Replacing the long-range repulsion in a 12-dot piece of the triangular lattice by a short-range lower bound

The dots, with one orbital each, lie on a triangular grid:

   1       2   3       4
 5   6   7       8   9  10
          11  12

The 14 nearest-neighbour bonds are 2–3, 5–6–7, 8–9–10, 11–12, 1–5, 1–6, 2–7, 3–8, 4–9, 4–10, 7–11 and 8–12. The Hamiltonian is H = −t Σ hᵢⱼ + U Σ nᵢ↑nᵢ↓ + Σ Vᵢⱼnᵢnⱼ, where hᵢⱼ = Σσ (c†ᵢσ cⱼσ + h.c.) hops along a bond. Here t = 1 and U = 6, so energies are in units of t. The last sum has each pair of dots once. At r spacings apart, Vᵢⱼ is 1.6/r rounded to 0.01.

E₀ is the lowest energy of this finite extended Hubbard model with three electrons. How much of the repulsion can a short-range model keep, while staying below it as an operator?

Bounds are rounded outwards (lower ones down, upper ones up), and the uniform repulsion W is rounded down. Errors come from the printed numbers.

Up to one-body terms the repulsion is ½Σᵢⱼ Vᵢⱼnᵢnⱼ, with Vᵢᵢ = U. Its rows for inequivalent dots are:
dot 1: 6.00, 0.80, 0.53, 0.32, 1.60, 1.60, 0.92, 0.44, 0.35, 0.29, 0.60, 0.46
dot 2: 0.80, 6.00, 1.60, 0.53, 0.60, 0.92, 1.60, 0.92, 0.60, 0.44, 0.92, 0.80
dot 5: 1.60, 0.60, 0.44, 0.29, 6.00, 1.60, 0.80, 0.40, 0.32, 0.27, 0.60, 0.44
dot 6: 1.60, 0.92, 0.60, 0.35, 1.60, 6.00, 1.60, 0.53, 0.40, 0.32, 0.92, 0.60
dot 7: 0.92, 1.60, 0.92, 0.44, 0.80, 1.60, 6.00, 0.80, 0.53, 0.40, 1.60, 0.92
dot 11: 0.60, 0.92, 0.80, 0.46, 0.60, 0.92, 1.60, 0.92, 0.60, 0.44, 6.00, 1.60

Put xᵢ = nᵢ − ρᵢ, with ρ = (0.3, 0.15, 0.15, 0.3, 0.32, 0.34, 0.22, 0.22, 0.34, 0.32, 0.17, 0.17) rounded from the symmetry-averaged density of H's numerical ground state, so that Σxᵢ = 0; all eigenvalues below are on such neutral vectors. If V − W is positive semidefinite on them, dropping ½x·(V − W)x can only lower the energy. This is Onsager's argument, and it leaves the repulsion W and a one-body potential. The simpler model's ground state, tried in the full H, also gives an upper bound. A uniform on-site W can be as large as V's least eigenvalue, 3.756, whose charge pattern is (0.06, −0.34, 0.34, −0.06, 0.08, −0.25, 0.45, −0.45, 0.25, −0.08, −0.33, 0.33). With W = 3.75, the dropped term's mean in H's numerical ground state is spread over V's eigenvectors as follows.

eigenvalue v | ⟨x²⟩ along it | ½(v − 3.75)⟨x²⟩
3.756 | 0.2091 | 0.001
3.935 | 0.2614 | 0.024
4.232 | 0.2511 | 0.061
4.254 | 0.2234 | 0.056
4.388 | 0.3029 | 0.097
4.431 | 0.2751 | 0.094
4.637 | 0.2524 | 0.112
5.561 | 0.1798 | 0.163
5.890 | 0.1566 | 0.168
7.068 | 0.0671 | 0.111
8.776 | 0.0434 | 0.109

A small semidefinite program then chooses, for each of three ranges, a W that is positive semidefinite on neutral vectors and makes that mean nearly least, and V − W ⪰ 0 is checked exactly after rounding. The table has one entry of each symmetry class where some W isn't 0.

dot or pair | V | W on-site | W up to one bond | W up to two bonds
1 | 6.00 | 4.38 | 5.16 | 5.32
2 | 6.00 | 3.88 | 4.86 | 4.88
5 | 6.00 | 4.35 | 5.41 | 5.55
6 | 6.00 | 4.03 | 4.77 | 5.50
7 | 6.00 | 3.24 | 4.65 | 5.16
11 | 6.00 | 3.98 | 4.87 | 4.92
1–5 | 1.60 | 0 | 0.96 | 1.11
1–6 | 1.60 | 0 | 0.67 | 1.07
2–3 | 1.60 | 0 | 0.66 | 0.70
2–7 | 1.60 | 0 | 0.48 | 0.72
5–6 | 1.60 | 0 | 0.79 | 1.19
6–7 | 1.60 | 0 | 0.47 | 1.02
7–11 | 1.60 | 0 | 0.54 | 0.71
11–12 | 1.60 | 0 | 0.70 | 0.70
1–7 | 0.92 | 0 | 0 | 0.38
2–6 | 0.92 | 0 | 0 | 0.18
2–8 | 0.92 | 0 | 0 | 0.11
5–7 | 0.80 | 0 | 0 | 0.35
6–11 | 0.92 | 0 | 0 | 0.26
7–12 | 0.92 | 0 | 0 | 0.07

Each interacting model's energy is certified by Cholesky factorization in every spin sector, in about 0.05 s. The best determinant found gives −4.652, which is 0.109 above the last row's upper bound. Errors are measured from that bound, as shares of this correlation energy.

W | largest eigenvalue of V − W | dropped term's mean in H's state | Σ⟨nᵢ↑nᵢ↓⟩ in the simpler model | E₀ ≥ | E₀ ≤ | lower bound's error
none (Hartree) | 8.78 | 5.161 | 0.18 | −10.482 | −3.423 | 5249%
uniform on-site | 5.03 | 0.996 | 0.04 | −5.831 | −4.639 | 982%
on-site | 4.71 | 0.707 | 0.04 | −5.581 | −4.574 | 752%
up to one bond | 2.27 | 0.199 | 0.02 | −4.965 | −4.756 | 187%
up to two bonds | 0.89 | 0.127 | 0.02 | −4.891 | −4.759 | 119%
all of V | 0.00 | 0.000 | 0.02 | −4.762 | −4.761 | –

Cutting V off in the fluctuations x, while keeping the one-body potential, isn't safe. Taking U alone or U and the bonds' Vᵢⱼ as W leaves least eigenvalues of −2.24 and −2.07 in V − W, and gives energies of about −3.289 and −4.514, both above E₀.